Bose–Hubbard model on the breathing pyrochlore lattice at filling 1

Each site of the infinite breathing pyrochlore lattice (up and down tetrahedra share corners) holds any number of bosons, n = b†b. A site has 3 up bonds and 3 down bonds.
H = −Σ_up K_ij − 2 Σ_down K_ij + Σ u_i, with K_ij = b_i†b_j + h.c. and u = 8n(n − 1).
Bound e, the lowest energy per site at mean density ⟨n⟩ = 1.

Bounds and percentage ranges are rounded outwards (lower ends down, upper ends up). Gaps and other percentages come from the printed numbers.

Anderson's bound writes H as a sum of overlapping cluster Hamiltonians h, each at least its lowest level. Single bonds need no chemical potential here. Each h conserves N = Σ n, so small N can be diagonalized (levels at or near the minimum are rounded down, to certified floors). For the tail of large N, h is bounded by a sum of one-site floors, since ±K_ij ≤ n_i + n_j.
An up bond has h = −K₁₂ + (1/9)(u₁ + u₂). On |1, 1⟩, |2, 0⟩ (symmetrized) it is [0, −2; −2, 16/9]. For N = 0…2 the lowest levels are 0, −1, −1.2998. For whole n the floor is (8/9)n² − (17/9)n ≥ 0.79n − 811/450 on each end, so h ≥ 0.79N − 811/225, which is at least −1.2345 from N = 3 on.
A down bond has 2 times the h of an up bond.
So e ≥ 3/2 × (−1.2998) + 3/2 × (−2.5996) ≥ −5.850.

For the star of bonds around a site, let h be 0.57u − 1.53n at the centre, plus the mean of 0.13u + 0.1n − 1.5K over its 3 up neighbours, plus the mean of 0.3u − 0.17n − 3K over its 3 down neighbours. For N = 0…10 the lowest levels are 0, −2.86, −4.069, −4.877, −5.419, −5.765, −5.944, −5.9592, −5.804, −5.477, −4.984, and none is below −4.330 from there to N = 15. For whole n the floor is 4.56n² − 10.59n ≥ n − 7.03 on the centre, (26/75)n² − (61/75)n ≥ n − 2.32 on each of 3 tips and 0.8n² − (557/300)n ≥ n − 377/150 on each of 3 tips, so h ≥ N − 21.53, which is at least −5.53 from N = 16 on. The stars add up to H with u replaced by u − 1.6n, so e ≥ 1.6 − 5.9592 ≥ −4.360.

Trial states bound e from above. The best Gutzwiller product of one-site states that was found has probabilities P(0), P(1), … ≈ 0.210, 0.594, 0.182, 0.014, <0.001, … with |⟨b⟩| = 0.91. From its unrounded amplitudes, on-site energy 3.605 and hopping −7.44 give e ≤ −3.835. Products of clusters of 2 sites, holding 1/3 of the down bonds, give −3.871. Those of 3 sites, holding 1/6 of the up bonds and 1/2 of the down bonds, give −3.905. Those of 4 sites, holding all the down bonds, give −4.000.

In the table, a cluster's bonds first have equal weights within a class, each with its share of its ends. Then each u, n and bond gets its own weight. The chemical potential is optimized for every entry. Sectors up to the listed N are certified one by one, on symmetric states, which hold the lowest level by Perron–Frobenius. A star's rim is the bonds among its tips. A 4-clique is four mutually bonded sites. Gaps from the reweighted bounds to −4.000 are relative to T = 7.47, the size of the hopping energy in the cluster product.
clusters | sites | N ≤ | states in the largest sector | e ≥ (equal) | e ≥ (reweighted) | gap | seconds
bonds | 2, 2 | 24 | 13 | −5.849 | −5.849 | 25% | 0.2
triangles | 3, 3 | 6 | 7 | −5.101 | −5.101 | 15% | 0.08
4-cliques | 4, 4 | 8 | 15 | −4.756 | −4.756 | 10% | 0.1
stars | 7 | 15 | 3517 | −4.374 | −4.359 | 4.8% | 2
stars with their rims | 7 | 15 | 3517 | −4.456 | −4.353 | 4.7% | 2

Once averaged over the lattice's symmetries, a state has the same ⟨n⟩, ⟨u⟩ and ⟨K⟩ throughout each class, and reweighting exploits that. The optimum of the equally weighted stars with their rims has these uncertified averages:
part | averages | its best share of the class's u or K
α: 1 site of degree 6 | ⟨n⟩ = 0.99, ⟨u⟩ = 3.27 | 0.50
β: 3 sites of degree 3 | ⟨n⟩ = 1.00, ⟨u⟩ = 3.03 | 0.13
γ: 3 sites of degree 3 | ⟨n⟩ = 1.01, ⟨u⟩ = 3.23 | 0.37
3 up bonds α–β | ⟨K⟩ = 1.59 | 1.00
3 down bonds α–γ | ⟨K⟩ = 1.70 | 0.84
3 up bonds β–β | ⟨K⟩ = 1.72 | <0.01
3 down bonds γ–γ | ⟨K⟩ = 1.74 | 0.16
After reweighting, ⟨u⟩ = 3.29 on sites, ⟨K⟩ = 1.67 to 1.72 on up bonds and ⟨K⟩ = 1.71 on down bonds. Leaving the weights of n, of u or of the bonds unoptimized gives −4.372, −4.437 or −4.452. With all weights free, also making equivalent sites agree on every P(n) up to n = 4 adds nothing visible. At the reweighted optimum (−4.353) the 7-site cluster has N = 7, and P(n) ≈ 0.195, 0.620, 0.175, 0.010, <0.001, … on a site of degree 6, against 0.204, 0.605, 0.179, 0.012, <0.001, … in the cluster product. Thus −4.353 ≤ e ≤ −4.000, and the Gutzwiller bound is too high by 2.2% to 7.0% of T.

With the hopping scaled by s, using reweighted stars with their rims:
s | e ≥ | Gutzwiller e ≤ | its largest |⟨b⟩|
1/4 | −0.170 | 0.000 | 0
1/2 | −0.997 | −0.579 | 0.73
3/4 | −2.525 | −2.059 | 0.86
5/4 | −6.315 | −5.751 | 0.93
3/2 | −8.351 | −7.749 | 0.95
2 | −12.551 | −11.886 | 0.97
As e is concave in s, the true hopping energy at s = 1 is at least (−12.551 + 4)/1 = −8.551 and at most (−4 + 0.997)/0.5 = −6.006.